# Squares built from the electrons' equations of motion: the out-of-plane π electrons of malononitrile with its C3–C4–N5 angle at 100°

Malononitrile (C₃H₂N₂, SMILES N#CCC#N, with its heavy atoms numbered from the left), with its C3–C4–N5 angle set to 100°. Bond lengths in Å: N1–C2, C4–N5 1.14. We keep 4 electrons in 4 atom-centred combinations of RHF/6-31G* orbitals, and freeze the other 30. They are 1 = p(N1), 2 = p(C2), 3 = p(C4), 4 = p(N5). Only the Coulomb integrals (pp|qq) are kept, and the mean field of the others is included in h.

H = Σ h_pq E_pq + ½ Σ (pq|rs) (E_pq E_rs − δ_qr E_ps), where E_pq = a†_p↑ a_q↑ + a†_p↓ a_q↓. It is defined by these rounded integrals, in units of 10 millihartree, with h_pq = h_qp and (pq|rs) = (qp|rs) = (rs|pq). Any others are zero.
h11 = −121, h22 = −122, h33 = −110, h44 = −141, h12 = −21, h13 = −1, h14 = 1, h23 = 2, h24 = −4, h34 = −21
(11|11) = 75, (11|22) = 39, (11|33) = 15, (11|44) = 18, (22|22) = 64, (22|33) = 21, (22|44) = 23, (33|33) = 64, (33|44) = 39, (44|44) = 73

Proved bounds are rounded outwards, and the gaps between them come from the printed numbers. Means, estimates and other approximate numbers below are rounded one at a time, so a list of them can miss its exact total in the last digit, and one that shows as zero may just be small. The bounds and gains that are used to compare choices come from unrounded coefficients, so a proof with rounded ones can differ from them. Choices that are combined are tuned again together, so their gains do not simply add.

The aim is to bound the lowest energy E of 4 electrons from below, with one pair of squares for each spin orbital. Write a1 = a_1↑, s1↓ = 2 a†_1↓ a_1↓ − 1, z1 = E_11 − 1, T12 = E_12 + E_21 and |A|² = A†A. In these terms,
H = −339 − 11.5 z1 − 7 z2 − 3 z3 − 24.5 z4 − 21 T12 − T13 + T14 + 2 T23 − 4 T24 − 21 T34 + 37.5 z1² + 32 z2² + 32 z3² + 36.5 z4² + 39 z1 z2 + 15 z1 z3 + 18 z1 z4 + 21 z2 z3 + 23 z2 z4 + 39 z3 z4

## A trial state

For an upper bound use a Gutzwiller state ψ. Start from the determinant with these molecular orbitals, given as unnormalized combinations of orbitals 1 to 4:
two electrons in each of (0, 1, 17, 20) and (20, 13, −1, 0)
Expand it in occupations of the original orbitals, and multiply each term by g_p for every doubly occupied p, with g = (0.5, 1, 0.6, 0.9).
Summing exactly over its determinants gives, after rounding,
⟨z⟩ ≈ (0.05, −0.06, −0.25, 0.25), with the variances (0.33, 0.33, 0.34, 0.34)
⟨T12⟩ ≈ 1.88, ⟨T13⟩ ≈ −0.12, ⟨T14⟩ ≈ 0.00, ⟨T23⟩ ≈ −0.02, ⟨T24⟩ ≈ 0.13, ⟨T34⟩ ≈ 1.85
and E ≤ −401.08.

## The squares

The commutator [a_p, H] is a sum of hops h_pq a_q, plus a_p times the potential of the other electrons. Take an operator of that form, with adjustable coefficients:
B_p = (φ_p + Δ_p s_p↓) a_p + Σ f_pq a_q, with φ_p = v_p + Σ Λ_pq z_q, and both sums over q ≠ p.
If B_p were exactly [a_p, H − μN], and removing an electron from p and adding one to it each cost a sharp energy w, measured from the chemical potential μ, then w a_p + B_p and w a_p† − B_p† would both annihilate the ground state. Scaling w and B_p together only changes the weight of their squares, so our w needn't be that energy. So let G_p be (|w a_p + B_p|² + |w a_p† − B_p†|²)/4w, plus the same with the spins exchanged. Its terms with six fermion operators cancel, and expanding gives
G_p = w/2 + ½ Σ f_pq (1 − Λ_pq/2w) T_pq + Δ_p (2 z_p² − 1) + (1 + Δ_p/w) φ_p z_p + (Σ f_pq² + Δ_p² + φ_p²)/2w ≥ 0.
We allow an f_pq only where h_pq isn't zero. Then f_pq + f_qp ≈ 2 h_pq would pay for a whole hop, though it is usually best to pay for only part. Each Δ_p takes 2 Δ_p z_p² out of the repulsion, and the constant is least when w² ≈ Σ f_pq² + Δ_p² + v_p². Whatever hopping is left over can still be bounded by filling levels, and whatever repulsion is left over can be dropped, so long as it stays positive.

## Using only each orbital's own repulsion

Begin with every Λ = 0. For charges that add up to zero, the repulsion is at least about 14.2 Σ z², so equal Δ could be at most about 7.1. Tuning all the coefficients numerically, and keeping the best of five attempts after rounding, gives
w1 = 23.6, B1 = (−1.2 + 8.6 s1↓) a1 − 21.9 a2 + 0.4 a3 − 0.1 a4
w2 = 18.3, B2 = (1.8 + 6.2 s2↓) a2 − 17 a1 + 0.6 a3 − 2.1 a4
w3 = 14.1, B3 = (4.7 + 5.1 s3↓) a3 + 0.2 a1 + 0.5 a2 − 12.8 a4
w4 = 30.1, B4 = (−11.1 + 9.3 s4↓) a4 − 0.1 a1 − 3.5 a2 − 27.2 a3

Expanded and rounded, without the terms that round to zero, these give
G1 ≈ 15 − 1.6 z1 − 11 T12 + 0.2 T13 − 0.1 T14 + 17.2 z1²
G2 ≈ 12.1 + 2.4 z2 − 8.5 T12 + 0.3 T23 − 1.1 T24 + 12.4 z2²
G3 ≈ 9.5 + 6.4 z3 + 0.1 T13 + 0.3 T23 − 6.4 T34 + 10.2 z3²
G4 ≈ 21.7 − 14.5 z4 − 0.1 T14 − 1.8 T24 − 13.6 T34 + 18.6 z4²

What the unrounded G leave is
H − Σ G ≈ −397.3 − 9.9 z1 − 9.4 z2 − 9.4 z3 − 10 z4 − 1.6 T12 − 1.3 T13 + 1.1 T14 + 1.5 T23 − 1.2 T24 − T34 + 20.3 z1² + 19.6 z2² + 21.8 z3² + 17.9 z4² + 39 z1 z2 + 15 z1 z3 + 18 z1 z4 + 21 z2 z3 + 23 z2 z4 + 39 z3 z4
Exact elimination shows that its quadratic part W(z), before rounding, is nonnegative for charges that add up to zero, so we can drop the square W(z − m), with the tuned centre m = (−0.01, −0.01, −0.2, 0.22), which has the same sum as z. With the unrounded coefficients, that leaves a constant of at least −358.06 and a matrix of terms in the E_pq whose eigenvalues, rounded down, are −11.15, −11.11, −11.07 and −5.92. Filling the lowest gives E ≥ −358.06 − 2·11.15 − 2·11.11 = −402.58.

The lower bound is at most 1.50 below the upper bound. Evaluating each nonnegative part in ψ shows where that slack lies.

| part | slack |
| --- | --- |
| G1 | 0.05 |
| G2 | 0.05 |
| G3 | 0.15 |
| G4 | 0.23 |
| the dropped square W(z − m) | 0.65 |
| the one-electron part, above its minimum | 0.37 |

## Adding the other orbitals' charges

The Δ are limited by the patterns of charges on which W nearly vanishes, and it is smallest on about (−0.1, −0.1, −0.9, 1.0). These squares make each charge fluctuate, but say nothing about how different charges are correlated, so the bound acts as if they fluctuated together in the cheapest way. A term Λ_pq lets G_p limit the covariance of z_p and z_q, so it should help most where the covariance that the bound assumes is furthest from that in ψ. The table has every pair. The last column is the gain from allowing that pair's two Λ (computed, allowing several squares for each orbital, and not proved).

| pair | covariance that the bound assumes | in ψ | gain |
| --- | --- | --- | --- |
| 1–2 | −0.32 | −0.33 | 0.08 |
| 1–3 | 0.28 | 0.00 | 0.23 |
| 1–4 | −0.27 | 0.00 | 0.23 |
| 2–3 | −0.27 | 0.00 | 0.22 |
| 2–4 | 0.26 | 0.00 | 0.22 |
| 3–4 | −0.31 | −0.34 | 0.08 |

A pair can help with others though not alone, so we start from all those in the table, and leave out each in turn, smallest gain first, if 90% of their combined gain remains. With several squares still allowed, all the pairs in the table would together gain about 0.46, and 1–3, 1–4 and 2–4 alone give 0.44 of that. With nothing rounded and no margin left for rounding, the whole table would raise the bound from about −402.26 to −401.80 (computed, not proved). Tuning again as before, with just one G for each orbital, gives
w1 = 13.5, B1 = (−0.5 + 4.9 s1↓ − 15.9 z3 − 15.6 z4) a1 − 12.6 a2 + 0.3 a3
w2 = 29, B2 = (2.5 + 10.2 s2↓ − 0.2 z4) a2 − 26.9 a1 + 1.2 a3 − 3 a4
w3 = 1, B3 = (0.3 + 0.3 s3↓) a3 − 0.9 a4
w4 = 43.2, B4 = (−15.4 + 14.3 s4↓ + 19.2 z1 + 18.9 z2) a4 − 3.5 a2 − 39 a3

Expanded and rounded, without the terms that round to zero, these give
G1 ≈ 8.6 − 0.7 z1 + 0.6 z3 + 0.6 z4 − 6.3 T12 + 0.2 T13 + 9.8 z1² + 9.4 z3² + 9 z4² − 21.7 z1 z3 − 21.3 z1 z4 + 18.4 z3 z4
G2 ≈ 18.9 + 3.4 z2 − 13.5 T12 + 0.6 T23 − 1.5 T24 + 20.4 z2² − 0.3 z2 z4
G3 ≈ 0.7 + 0.4 z3 − 0.5 T34 + 0.6 z3²
G4 ≈ 30.2 − 6.8 z1 − 6.7 z2 − 20.5 z4 − 1.4 T24 − 19.5 T34 + 4.3 z1² + 4.1 z2² + 28.6 z4² + 8.4 z1 z2 + 25.6 z1 z4 + 25.2 z2 z4

What the unrounded G leave is
H − Σ G ≈ −397.3 − 4 z1 − 3.6 z2 − 4 z3 − 4.6 z4 − 1.3 T12 − 1.2 T13 + T14 + 1.4 T23 − 1.1 T24 − 1.1 T34 + 23.4 z1² + 7.5 z2² + 22 z3² − 1.1 z4² + 30.6 z1 z2 + 36.7 z1 z3 + 13.7 z1 z4 + 21 z2 z3 − 1.9 z2 z4 + 20.6 z3 z4
Exact elimination shows that its quadratic part W(z), before rounding, is nonnegative for charges that add up to zero, so we can drop the square W(z − m), with the tuned centre m = (0.04, −0.06, −0.14, 0.16), which has the same sum as z. With the unrounded coefficients, that leaves a constant of at least −370.14 and a matrix of terms in the E_pq whose eigenvalues, rounded down, are −8.05, −7.98, −7.97 and −3.23. Filling the lowest gives E ≥ −370.14 − 2·8.05 − 2·7.98 = −402.2.

The lower bound is at most 1.12 below the upper bound. Evaluating each nonnegative part in ψ shows where that slack lies.

| part | slack |
| --- | --- |
| G1 | 0.10 |
| G2 | 0.08 |
| G3 | 0.01 |
| G4 | 0.31 |
| the dropped square W(z − m) | 0.24 |
| the one-electron part, above its minimum | 0.38 |

## Result

So −402.20 ≤ E ≤ −401.08 is proved for this Hamiltonian. The window is 1.12 wide (about 11 millihartree). Diagonalizing in floating point gives E ≈ −401.11, which isn't part of the proof.

# The same method for H₅⁻ as a trigonal bipyramid with edges of 1.15 Å

H₅⁻, as a trigonal bipyramid (apexes last) with edges of 1.15 Å. We keep all 6 electrons, in 5 atom-centred combinations of ROHF/cc-pVDZ orbitals of the triplet. They are 1 = s(H1), 2 = s(H2), 3 = s(H3), 4 = s(H4), 5 = s(H5). Only the Coulomb integrals (pp|qq) are kept, and the mean field of the others is included in h.

H = Σ h_pq E_pq + ½ Σ (pq|rs) (E_pq E_rs − δ_qr E_ps), where E_pq = a†_p↑ a_q↑ + a†_p↓ a_q↓. It is defined by these rounded integrals, in units of 10 millihartree, with h_pq = h_qp and (pq|rs) = (qp|rs) = (rs|pq). Any others are zero.
h11 = −198, h22 = −198, h33 = −198, h44 = −188, h55 = −188, h12 = −9, h13 = −9, h14 = −17, h15 = −17, h23 = −9, h24 = −17, h25 = −17, h34 = −17, h35 = −17, h45 = 10
(11|11) = 59, (11|22) = 35, (11|33) = 35, (11|44) = 36, (11|55) = 36, (22|22) = 59, (22|33) = 35, (22|44) = 36, (22|55) = 36, (33|33) = 59, (33|44) = 36, (33|55) = 36, (44|44) = 69, (44|55) = 26, (55|55) = 69

The aim is to bound the lowest energy E of 6 electrons from below, with one pair of squares for each spin orbital. Write a1 = a_1↑, s1↓ = 2 a†_1↓ a_1↓ − 1, z1 = E_11 − 1, T12 = E_12 + E_21 and |A|² = A†A. In these terms,
H = −623 − 26.5 z1 − 26.5 z2 − 26.5 z3 − 19.5 z4 − 19.5 z5 − 9 T12 − 9 T13 − 17 T14 − 17 T15 − 9 T23 − 17 T24 − 17 T25 − 17 T34 − 17 T35 + 10 T45 + 29.5 z1² + 29.5 z2² + 29.5 z3² + 34.5 z4² + 34.5 z5² + 35 z1 z2 + 35 z1 z3 + 36 z1 z4 + 36 z1 z5 + 35 z2 z3 + 36 z2 z4 + 36 z2 z5 + 36 z3 z4 + 36 z3 z5 + 26 z4 z5

## A trial state

For an upper bound use a Gutzwiller state ψ. Start from the determinant with these molecular orbitals, given as unnormalized combinations of orbitals 1 to 5:
two electrons in each of (8, 8, 8, 20, −5) and (8, 8, 8, −5, 20)
one up electron in each of (2, −1, −1, 0, 0) and (0, 1, −1, 0, 0)
Expand it in occupations of the original orbitals, and multiply each term by g_p for every doubly occupied p, with g = (0.8, 0.8, 0.8, 0.7, 0.7).
Summing exactly over its determinants gives, after rounding,
⟨z⟩ ≈ (0.12, 0.12, 0.12, 0.31, 0.31), with the variances (0.24, 0.24, 0.24, 0.36, 0.36)
⟨T12⟩ ≈ 0.25, ⟨T13⟩ ≈ 0.25, ⟨T14⟩ ≈ 0.74, ⟨T15⟩ ≈ 0.74, ⟨T23⟩ ≈ 0.25, ⟨T24⟩ ≈ 0.74, ⟨T25⟩ ≈ 0.74, ⟨T34⟩ ≈ 0.74, ⟨T35⟩ ≈ 0.74, ⟨T45⟩ ≈ −1.32
and E ≤ −697.85.

## Using only each orbital's own repulsion

Begin with every Λ = 0. For charges that add up to zero, the repulsion is at least about 11.1 Σ z², so equal Δ could be at most about 5.6. Tuning all the coefficients numerically, and keeping the best of five attempts after rounding, gives
w1 = 1, B1 = (−0.4 + 0.8 s1↓) a1 − 0.1 a2 − 0.1 a3 − 0.4 a4 − 0.4 a5
w2 = 1, B2 = (−0.4 + 0.8 s2↓) a2 − 0.1 a1 − 0.1 a3 − 0.4 a4 − 0.4 a5
w3 = 1, B3 = (−0.4 + 0.8 s3↓) a3 − 0.1 a1 − 0.1 a2 − 0.4 a4 − 0.4 a5
w4 = 18.6, B4 = (−5.4 + 8.6 s4↓) a4 − 7 a1 − 7 a2 − 7 a3 + 10.5 a5
w5 = 18.6, B5 = (−5.4 + 8.6 s5↓) a5 − 7 a1 − 7 a2 − 7 a3 + 10.5 a4

Expanded and rounded, without the terms that round to zero, these give
G1 ≈ 0.3 − 0.7 z1 − 0.1 T12 − 0.1 T13 − 0.2 T14 − 0.2 T15 + 1.6 z1²
G2 ≈ 0.3 − 0.7 z2 − 0.1 T12 − 0.1 T23 − 0.2 T24 − 0.2 T25 + 1.6 z2²
G3 ≈ 0.3 − 0.7 z3 − 0.1 T13 − 0.1 T23 − 0.2 T34 − 0.2 T35 + 1.6 z3²
G4 ≈ 10.4 − 7.9 z4 − 3.5 T14 − 3.5 T24 − 3.5 T34 + 5.3 T45 + 17.2 z4²
G5 ≈ 10.4 − 7.9 z5 − 3.5 T15 − 3.5 T25 − 3.5 T35 + 5.3 T45 + 17.2 z5²

What the unrounded G leave is
H − Σ G ≈ −644.6 − 25.8 z1 − 25.8 z2 − 25.8 z3 − 11.6 z4 − 11.6 z5 − 8.9 T12 − 8.9 T13 − 13.3 T14 − 13.3 T15 − 8.9 T23 − 13.3 T24 − 13.3 T25 − 13.3 T34 − 13.3 T35 − 0.5 T45 + 27.9 z1² + 27.9 z2² + 27.9 z3² + 17.3 z4² + 17.3 z5² + 35 z1 z2 + 35 z1 z3 + 36 z1 z4 + 36 z1 z5 + 35 z2 z3 + 36 z2 z4 + 36 z2 z5 + 36 z3 z4 + 36 z3 z5 + 26 z4 z5
Exact elimination shows that its quadratic part W(z), before rounding, is nonnegative for charges that add up to zero, so we can drop the square W(z − m), with the tuned centre m = (0.12, 0.12, 0.12, 0.32, 0.32), which has the same sum as z. With the unrounded coefficients, that leaves a constant of at least −740.37 and a matrix of terms in the E_pq whose eigenvalues, rounded down, are −27.62, 21.24, 21.25, 21.25 and 42.42. Filling the lowest gives E ≥ −740.37 − 2·27.62 + 2·21.24 + 2·21.25 = −710.63.

The lower bound is at most 12.78 below the upper bound.

| part | slack |
| --- | --- |
| G1 | 0.26 |
| G2 | 0.26 |
| G3 | 0.26 |
| G4 | 1.15 |
| G5 | 1.15 |
| the dropped square W(z − m) | 8.37 |
| the one-electron part, above its minimum | 1.33 |

## Adding the other orbitals' charges

The Δ are limited by the patterns of charges on which W nearly vanishes, and it is smallest on about (−0.7, −0.7, −0.7, 1.0, 1.0). The table has every pair. The last column is the gain from allowing that pair's two Λ (computed, allowing several squares for each orbital, and not proved).

| pair | covariance that the bound assumes | in ψ | gain |
| --- | --- | --- | --- |
| 1–2 | 0.11 | −0.05 | 0.62 |
| 1–3 | 0.11 | −0.05 | 0.62 |
| 1–4 | −0.17 | −0.06 | 0.91 |
| 1–5 | −0.17 | −0.06 | 0.91 |
| 2–3 | 0.11 | −0.05 | 0.62 |
| 2–4 | −0.17 | −0.06 | 0.91 |
| 2–5 | −0.17 | −0.06 | 0.91 |
| 3–4 | −0.17 | −0.06 | 0.91 |
| 3–5 | −0.17 | −0.06 | 0.91 |
| 4–5 | 0.25 | −0.17 | 2.71 |

A pair can help with others though not alone, so we start from all those in the table, and leave out each in turn, smallest gain first, if 90% of their combined gain remains. With several squares still allowed, all the pairs in the table would together gain about 2.85, and 4–5 alone gives 2.71 of that. Tuning again as before, with just one G for each orbital, gives
w1 = 7.2, B1 = (−2.8 + 5.9 s1↓) a1 − 0.5 a2 − 0.5 a3 − 2.7 a4 − 2.7 a5
w2 = 7.2, B2 = (−2.8 + 5.9 s2↓) a2 − 0.5 a1 − 0.5 a3 − 2.7 a4 − 2.7 a5
w3 = 7.2, B3 = (−2.8 + 5.9 s3↓) a3 − 0.5 a1 − 0.5 a2 − 2.7 a4 − 2.7 a5
w4 = 16.4, B4 = (−3.7 + 7.7 s4↓ − 3.7 z5) a4 − 6.2 a1 − 6.2 a2 − 6.2 a3 + 9.8 a5
w5 = 16.4, B5 = (−3.7 + 7.7 s5↓ − 3.7 z4) a5 − 6.2 a1 − 6.2 a2 − 6.2 a3 + 9.8 a4

Expanded and rounded, without the terms that round to zero, these give
G1 ≈ 1.7 − 5.1 z1 − 0.3 T12 − 0.3 T13 − 1.4 T14 − 1.4 T15 + 11.8 z1²
G2 ≈ 1.7 − 5.1 z2 − 0.3 T12 − 0.3 T23 − 1.4 T24 − 1.4 T25 + 11.8 z2²
G3 ≈ 1.7 − 5.1 z3 − 0.3 T13 − 0.3 T23 − 1.4 T34 − 1.4 T35 + 11.8 z3²
G4 ≈ 9.2 − 5.4 z4 + 0.8 z5 − 3.1 T14 − 3.1 T24 − 3.1 T34 + 5.5 T45 + 15.4 z4² + 0.4 z5² − 5.4 z4 z5
G5 ≈ 9.2 + 0.8 z4 − 5.4 z5 − 3.1 T15 − 3.1 T25 − 3.1 T35 + 5.5 T45 + 0.4 z4² + 15.4 z5² − 5.4 z4 z5

What the unrounded G leave is
H − Σ G ≈ −646.5 − 21.4 z1 − 21.4 z2 − 21.4 z3 − 14.9 z4 − 14.9 z5 − 8.5 T12 − 8.5 T13 − 12.6 T14 − 12.6 T15 − 8.5 T23 − 12.6 T24 − 12.6 T25 − 12.6 T34 − 12.6 T35 − 0.9 T45 + 17.7 z1² + 17.7 z2² + 17.7 z3² + 18.7 z4² + 18.7 z5² + 35 z1 z2 + 35 z1 z3 + 36 z1 z4 + 36 z1 z5 + 35 z2 z3 + 36 z2 z4 + 36 z2 z5 + 36 z3 z4 + 36 z3 z5 + 36.9 z4 z5
Exact elimination shows that its quadratic part W(z), before rounding, is nonnegative for charges that add up to zero, so we can drop the square W(z − m), with the tuned centre m = (0.12, 0.12, 0.12, 0.32, 0.32), which has the same sum as z. With the unrounded coefficients, that leaves a constant of at least −751.13 and a matrix of terms in the E_pq whose eigenvalues, rounded down, are −23.84, 22.72, 22.78, 22.78 and 42.03. Filling the lowest gives E ≥ −751.13 − 2·23.84 + 2·22.72 + 2·22.78 = −707.81.

The lower bound is at most 9.96 below the upper bound.

| part | slack |
| --- | --- |
| G1 | 1.92 |
| G2 | 1.92 |
| G3 | 1.92 |
| G4 | 1.33 |
| G5 | 1.33 |
| the dropped square W(z − m) | 0.30 |
| the one-electron part, above its minimum | 1.23 |
| rounding of the total and of the rows above | 0.01 |

## Result

So −707.81 ≤ E ≤ −697.85 is proved for this Hamiltonian. The window is 9.96 wide (about 100 millihartree). Diagonalizing in floating point gives E ≈ −698.13, which isn't part of the proof.

# The same method for H₅⁻ as a trigonal bipyramid with edges of 1.75 Å

H₅⁻, as a trigonal bipyramid (apexes last) with edges of 1.75 Å. We keep all 6 electrons, in 5 atom-centred combinations of ROHF/cc-pVDZ orbitals of the triplet. They are 1 = s(H1), 2 = s(H2), 3 = s(H3), 4 = s(H4), 5 = s(H5). Only the Coulomb integrals (pp|qq) are kept, and the mean field of the others is included in h.

H = Σ h_pq E_pq + ½ Σ (pq|rs) (E_pq E_rs − δ_qr E_ps), where E_pq = a†_p↑ a_q↑ + a†_p↓ a_q↓. It is defined by these rounded integrals, in units of 10 millihartree, with h_pq = h_qp and (pq|rs) = (qp|rs) = (rs|pq). Any others are zero.
h11 = −162, h22 = −162, h33 = −162, h44 = −154, h55 = −154, h12 = −4, h13 = −4, h14 = −8, h15 = −8, h23 = −4, h24 = −8, h25 = −8, h34 = −8, h35 = −8, h45 = 4
(11|11) = 60, (11|22) = 27, (11|33) = 27, (11|44) = 28, (11|55) = 28, (22|22) = 60, (22|33) = 27, (22|44) = 28, (22|55) = 28, (33|33) = 60, (33|44) = 28, (33|55) = 28, (44|44) = 61, (44|55) = 19, (55|55) = 61

The aim is to bound the lowest energy E of 6 electrons from below, with one pair of squares for each spin orbital. Write a1 = a_1↑, s1↓ = 2 a†_1↓ a_1↓ − 1, z1 = E_11 − 1, T12 = E_12 + E_21 and |A|² = A†A. In these terms,
H = −526 − 22 z1 − 22 z2 − 22 z3 − 20.5 z4 − 20.5 z5 − 4 T12 − 4 T13 − 8 T14 − 8 T15 − 4 T23 − 8 T24 − 8 T25 − 8 T34 − 8 T35 + 4 T45 + 30 z1² + 30 z2² + 30 z3² + 30.5 z4² + 30.5 z5² + 27 z1 z2 + 27 z1 z3 + 28 z1 z4 + 28 z1 z5 + 27 z2 z3 + 28 z2 z4 + 28 z2 z5 + 28 z3 z4 + 28 z3 z5 + 19 z4 z5

## A trial state

For an upper bound use a Gutzwiller state ψ. Start from the determinant with these molecular orbitals, given as unnormalized combinations of orbitals 1 to 5:
two electrons in each of (2, 2, 2, 5, −1) and (2, 2, 2, −1, 5)
one up electron in each of (−4, 5, −1, 0, 0) and (−4, −1, 5, 0, 0)
Expand it in occupations of the original orbitals, and multiply each term by g_p for every doubly occupied p, with g = (0.6, 0.6, 0.6, 0.5, 0.5).
Summing exactly over its determinants gives, after rounding,
⟨z⟩ ≈ (0.13, 0.13, 0.13, 0.31, 0.31), with the variances (0.20, 0.20, 0.20, 0.30, 0.30)
⟨T12⟩ ≈ 0.26, ⟨T13⟩ ≈ 0.26, ⟨T14⟩ ≈ 0.69, ⟨T15⟩ ≈ 0.69, ⟨T23⟩ ≈ 0.26, ⟨T24⟩ ≈ 0.69, ⟨T25⟩ ≈ 0.69, ⟨T34⟩ ≈ 0.69, ⟨T35⟩ ≈ 0.69, ⟨T45⟩ ≈ −1.21
and E ≤ −550.39.

## Using only each orbital's own repulsion

Begin with every Λ = 0. For charges that add up to zero, the repulsion is at least about 13.2 Σ z², so equal Δ could be at most about 6.6. Tuning all the coefficients numerically, and keeping the best of five attempts after rounding, gives
w1 = 1, B1 = (−0.4 + 0.8 s1↓) a1 − 0.4 a4 − 0.4 a5
w2 = 1, B2 = (−0.4 + 0.8 s2↓) a2 − 0.4 a4 − 0.4 a5
w3 = 1, B3 = (−0.4 + 0.8 s3↓) a3 − 0.4 a4 − 0.4 a5
w4 = 18.1, B4 = (−5.4 + 10.3 s4↓) a4 − 7.2 a1 − 7.2 a2 − 7.2 a3 + 7.6 a5
w5 = 18.1, B5 = (−5.4 + 10.3 s5↓) a5 − 7.2 a1 − 7.2 a2 − 7.2 a3 + 7.6 a4

Expanded and rounded, without the terms that round to zero, these give
G1 ≈ 0.3 − 0.7 z1 − 0.2 T14 − 0.2 T15 + 1.6 z1²
G2 ≈ 0.3 − 0.7 z2 − 0.2 T24 − 0.2 T25 + 1.6 z2²
G3 ≈ 0.3 − 0.7 z3 − 0.2 T34 − 0.2 T35 + 1.6 z3²
G4 ≈ 8.4 − 8.5 z4 − 3.6 T14 − 3.6 T24 − 3.6 T34 + 3.8 T45 + 20.6 z4²
G5 ≈ 8.4 − 8.5 z5 − 3.6 T15 − 3.6 T25 − 3.6 T35 + 3.8 T45 + 20.6 z5²

What the unrounded G leave is
H − Σ G ≈ −543.5 − 21.3 z1 − 21.3 z2 − 21.3 z3 − 12 z4 − 12 z5 − 4 T12 − 4 T13 − 4.2 T14 − 4.2 T15 − 4 T23 − 4.2 T24 − 4.2 T25 − 4.2 T34 − 4.2 T35 − 3.6 T45 + 28.4 z1² + 28.4 z2² + 28.4 z3² + 9.9 z4² + 9.9 z5² + 27 z1 z2 + 27 z1 z3 + 28 z1 z4 + 28 z1 z5 + 27 z2 z3 + 28 z2 z4 + 28 z2 z5 + 28 z3 z4 + 28 z3 z5 + 19 z4 z5
Exact elimination shows that its quadratic part W(z), before rounding, is nonnegative for charges that add up to zero, so we can drop the square W(z − m), with the tuned centre m = (0.26, 0.25, 0.25, 0.12, 0.12), which has the same sum as z. With the unrounded coefficients, that leaves a constant of at least −628.22 and a matrix of terms in the E_pq whose eigenvalues, rounded down, are −2.66, 17.41, 17.5, 17.6 and 18.48. Filling the lowest gives E ≥ −628.22 − 2·2.66 + 2·17.41 + 2·17.5 = −563.72.

The lower bound is at most 13.33 below the upper bound.

| part | slack |
| --- | --- |
| G1 | 0.24 |
| G2 | 0.24 |
| G3 | 0.24 |
| G4 | 1.86 |
| G5 | 1.86 |
| the dropped square W(z − m) | 7.44 |
| the one-electron part, above its minimum | 1.46 |
| rounding of the total and of the rows above | −0.01 |

## Adding the other orbitals' charges

The Δ are limited by the patterns of charges on which W nearly vanishes, and it is smallest on about (−0.7, −0.7, −0.7, 1.0, 1.0). The table has every pair. The last column is the gain from allowing that pair's two Λ (computed, allowing several squares for each orbital, and not proved).

| pair | covariance that the bound assumes | in ψ | gain |
| --- | --- | --- | --- |
| 1–2 | 0.09 | −0.04 | 0.93 |
| 1–3 | 0.09 | −0.04 | 0.93 |
| 1–4 | −0.13 | −0.06 | 0.68 |
| 1–5 | −0.13 | −0.06 | 0.68 |
| 2–3 | 0.09 | −0.04 | 0.93 |
| 2–4 | −0.13 | −0.06 | 0.68 |
| 2–5 | −0.13 | −0.06 | 0.68 |
| 3–4 | −0.13 | −0.06 | 0.68 |
| 3–5 | −0.13 | −0.06 | 0.68 |
| 4–5 | 0.19 | −0.13 | 2.25 |

A pair can help with others though not alone, so we start from all those in the table, and leave out each in turn, smallest gain first, if 90% of their combined gain remains. With several squares still allowed, all the pairs in the table would together gain about 2.36, and 4–5 alone gives 2.25 of that. Tuning again as before, with just one G for each orbital, gives
w1 = 9.9, B1 = (−3.7 + 8.2 s1↓) a1 − 0.3 a2 − 0.3 a3 − 3.8 a4 − 3.8 a5
w2 = 9.9, B2 = (−3.7 + 8.2 s2↓) a2 − 0.3 a1 − 0.3 a3 − 3.8 a4 − 3.8 a5
w3 = 9.9, B3 = (−3.7 + 8.2 s3↓) a3 − 0.3 a1 − 0.3 a2 − 3.8 a4 − 3.8 a5
w4 = 13.6, B4 = (−3.5 + 7.7 s4↓ − 3.2 z5) a4 − 5.3 a1 − 5.3 a2 − 5.3 a3 + 6.5 a5
w5 = 13.6, B5 = (−3.5 + 7.7 s5↓ − 3.2 z4) a5 − 5.3 a1 − 5.3 a2 − 5.3 a3 + 6.5 a4

Expanded and rounded, without the terms that round to zero, these give
G1 ≈ 2.3 − 6.8 z1 − 0.2 T12 − 0.2 T13 − 1.9 T14 − 1.9 T15 + 16.4 z1²
G2 ≈ 2.3 − 6.8 z2 − 0.2 T12 − 0.2 T23 − 1.9 T24 − 1.9 T25 + 16.4 z2²
G3 ≈ 2.3 − 6.8 z3 − 0.2 T13 − 0.2 T23 − 1.9 T34 − 1.9 T35 + 16.4 z3²
G4 ≈ 6.4 − 5.5 z4 + 0.8 z5 − 2.7 T14 − 2.7 T24 − 2.7 T34 + 3.6 T45 + 15.4 z4² + 0.4 z5² − 5 z4 z5
G5 ≈ 6.4 + 0.8 z4 − 5.5 z5 − 2.7 T15 − 2.7 T25 − 2.7 T35 + 3.6 T45 + 0.4 z4² + 15.4 z5² − 5 z4 z5

What the unrounded G leave is
H − Σ G ≈ −545.7 − 15.2 z1 − 15.2 z2 − 15.2 z3 − 15.8 z4 − 15.8 z5 − 3.7 T12 − 3.7 T13 − 3.5 T14 − 3.5 T15 − 3.7 T23 − 3.5 T24 − 3.5 T25 − 3.5 T34 − 3.5 T35 − 3.3 T45 + 13.6 z1² + 13.6 z2² + 13.6 z3² + 14.7 z4² + 14.7 z5² + 27 z1 z2 + 27 z1 z3 + 28 z1 z4 + 28 z1 z5 + 27 z2 z3 + 28 z2 z4 + 28 z2 z5 + 28 z3 z4 + 28 z3 z5 + 29 z4 z5
Exact elimination shows that its quadratic part W(z), before rounding, is nonnegative for charges that add up to zero, so we can drop the square W(z − m), with the tuned centre m = (0.22, 0.21, 0.21, 0.18, 0.18), which has the same sum as z. With the unrounded coefficients, that leaves a constant of at least −621.28 and a matrix of terms in the E_pq whose eigenvalues, rounded down, are −1.71, 15.8, 15.86, 15.86 and 15.86. Filling the lowest gives E ≥ −621.28 − 2·1.71 + 2·15.8 + 2·15.86 = −561.38.

The lower bound is at most 10.99 below the upper bound.

| part | slack |
| --- | --- |
| G1 | 2.27 |
| G2 | 2.27 |
| G3 | 2.27 |
| G4 | 1.47 |
| G5 | 1.47 |
| the dropped square W(z − m) | 0.20 |
| the one-electron part, above its minimum | 1.04 |

## Result

So −561.38 ≤ E ≤ −550.39 is proved for this Hamiltonian. The window is 10.99 wide (about 110 millihartree). Diagonalizing in floating point gives E ≈ −550.82, which isn't part of the proof.